The monomer–dimer gas on a three-dimensional net with coordination 4 and 6

The infinite net has sites A, B, C and D in each cell (r₁,r₂,r₃). The bonds are A–B, A–B(−1,0,0), A–B(0,−1,0), A–D(0,0,−1), B–C, B–C(0,1,0), B–C(−1,1,0), C–D, C–D(1,0,0), C–D(1,−1,0) and their translates, where a bare letter means cell 0. Dimers cover bonds, no two sharing a site, with activity z = 1/4. Bound the pressure p = lim (ln Z)/N per site.

Bounds are rounded outwards (lower ones down, upper ones up). Gaps and percentages come from the printed numbers.

By Heilmann–Lieb the matching polynomial's roots are real, with squares x ≤ 4(6 − 1) = 20. So p is the mean of g(x) = ½ ln(1 + (1/4)x), whose derivatives alternate in sign. By Godsil, ⟨xᵏ⟩ counts closed walks of length 2k on the tree of self-avoiding paths.

From A or D, the paths of 1, 2, … steps number 4, 18, 78, 306, 1218, and the closed walks of 2, 4, … steps 4, 4² + 3×5 + 3 = 34, 4³ + 2×4×18 + 3×5² + 3² + 78 = 370, then 4522 and 58966.
From B or C, the paths of 1, 2, … steps number 6, 24, 96, 384, 1536, and the closed walks of 2, 4, … steps 6, 6² + 3×3 + 3×5 = 60, 6³ + 2×6×24 + 3×3² + 3×5² + 96 = 702, then 8892 and 118194.
With six rings of 4 bonds per cell, the mean first departs from that on the tree of all non-reversing paths at k = 4: 6719 − 8×6/4 = 6707.

For k = 0, 1, …, the moments mₖ = ⟨xᵏ⟩ begin 1, 5, 47, 536, 6707, 88580, 1211795, 16993142. The means of (20 − x)xᵏ begin 15, 53, 404, 4013, 45560, 559805.

A Gauss, Radau or Lobatto rule replaces the spectrum by a few weighted nodes with the same moments up to order K, fixing none, one or both ends of x's range as nodes. The others are the roots of a polynomial that is orthogonal under the weight which vanishes at those ends. The rule integrates a Hermite interpolant of g, whose remainder has one sign, so rules with a node at 0 give lower bounds and the others upper bounds.
K = 1: Lobatto gives (3/4) g(0) + (1/4) g(20), so p ≥ 0.223.
   Gauss gives g(5), so p ≤ 0.406.
K = 2: Radau gives (22/47) g(0) + (25/47) g(47/5), so p ≥ 0.321.
   Radau gives (225/247) g(53/15) + (22/247) g(20) ≈ 0.2883 + 0.0798, so p ≤ 0.369.
K = 3: Lobatto gives 0.4024 g(0) + 0.5617 g(404/53) + 0.03590 g(20) ≈ 0 + 0.2996 + 0.0322, so p ≥ 0.331.
   Gauss, from the roots of 22x² − 301x + 471, gives 0.6827 g(1.802) + 0.3173 g(11.88) ≈ 0.127 + 0.219, so p ≤ 0.346.
K = 4: Radau, from the roots of 157x² − 2781x + 9311, gives 0.2991 g(0) + 0.488474 g(4.48231) + 0.212417 g(13.2311) ≈ 0 + 0.183590 + 0.155109, so p ≥ 0.3386.
   Radau, from the roots of 3251x² − 38783x + 49473, gives 0.62226 g(1.4525) + 0.36319 g(10.477) + 0.014550 g(20) ≈ 0.0964 + 0.2336 + 0.0130, so p ≤ 0.3430.
K = 5: Lobatto, from the roots of 16491x² − 264476x + 767357, gives 0.27077 g(0) + 0.47060 g(3.8034) + 0.25271 g(12.234) + 0.0059200 g(20) ≈ 0 + 0.1572 + 0.1770 + 0.0053, so p ≥ 0.3395.
   Gauss, from the roots of 2785x³ − 60803x² + 322114x − 245589, gives 0.497675 g(0.9133) + 0.350014 g(6.875) + 0.152311 g(14.044) ≈ 0.05117 + 0.17504 + 0.11473, so p ≤ 0.3410.
K = 6: Radau, from the roots of 81863x³ − 2119904x² + 15360569x − 26946668, gives 0.2190 g(0) + 0.40550 g(2.5835) + 0.26080 g(8.7483) + 0.114723 g(14.5639) ≈ 0 + 0.101025 + 0.151147 + 0.088046, so p ≥ 0.34021.
   Radau, from the roots of 4155491x³ − 83835908x² + 398453613x − 261621336, gives 0.46138 g(0.77950) + 0.35148 g(6.0540) + 0.18475 g(13.341) + 0.0023867 g(20) ≈ 0.04107 + 0.16198 + 0.13549 + 0.00214, so p ≤ 0.34068.

Gaps are relative to the last row's midpoint, p ≈ 0.340, and some odd K are skipped.
K | p ≥ | p ≤ | gap/p
6 | 0.34021 | 0.34068 | 0.14%
7 | 0.34030 | 0.34047 | 0.050%
8 | 0.340379 | 0.340434 | 0.016%
10 | 0.3403986 | 0.3404052 | 0.0019%
12 | 0.34040088 | 0.34040170 | 0.00024%
These rules and 12 exact moments took 2 s. The Mayer series begins 5/8 − 47/64 + 67/48 − 6707/2048 ≈ −1.988, with growing terms. Over a range of z, K = 8 gives:
z | p ≥ | p ≤
1/16 | 0.124352 | 0.124353
1/8 | 0.212579 | 0.212583
1/4 | 0.340379 | 0.340434
1/2 | 0.50974 | 0.51036
1 | 0.7171 | 0.7210
5/2 | 1.036 | 1.056

The covered share of the sites is ρ = ⟨zx/(1 + zx)⟩. Its derivatives in x alternate too, and the rules without the top node are Padé approximants. These are the first few.
ρ ≤ 5z/(1 + 5z) ≤ 0.5556
ρ ≥ 25z/(5 + 47z) ≥ 0.3731
ρ ≤ (110z + 471z²)/(22 + 301z + 471z²) ≤ 0.4495
ρ ≥ (785z + 6526z²)/(157 + 2781z + 9311z²) ≥ 0.4212
ρ ≤ (13925z + 173120z² + 245589z³)/(2785 + 60803z + 322114z² + 245589z³) ≤ 0.4324
K = 12 gives 0.4292854 ≤ ρ ≤ 0.4292950. The Bethe approximation, which ignores rings, gives p ≈ 0.340309, and that lies 0.027% of p below the lower bound.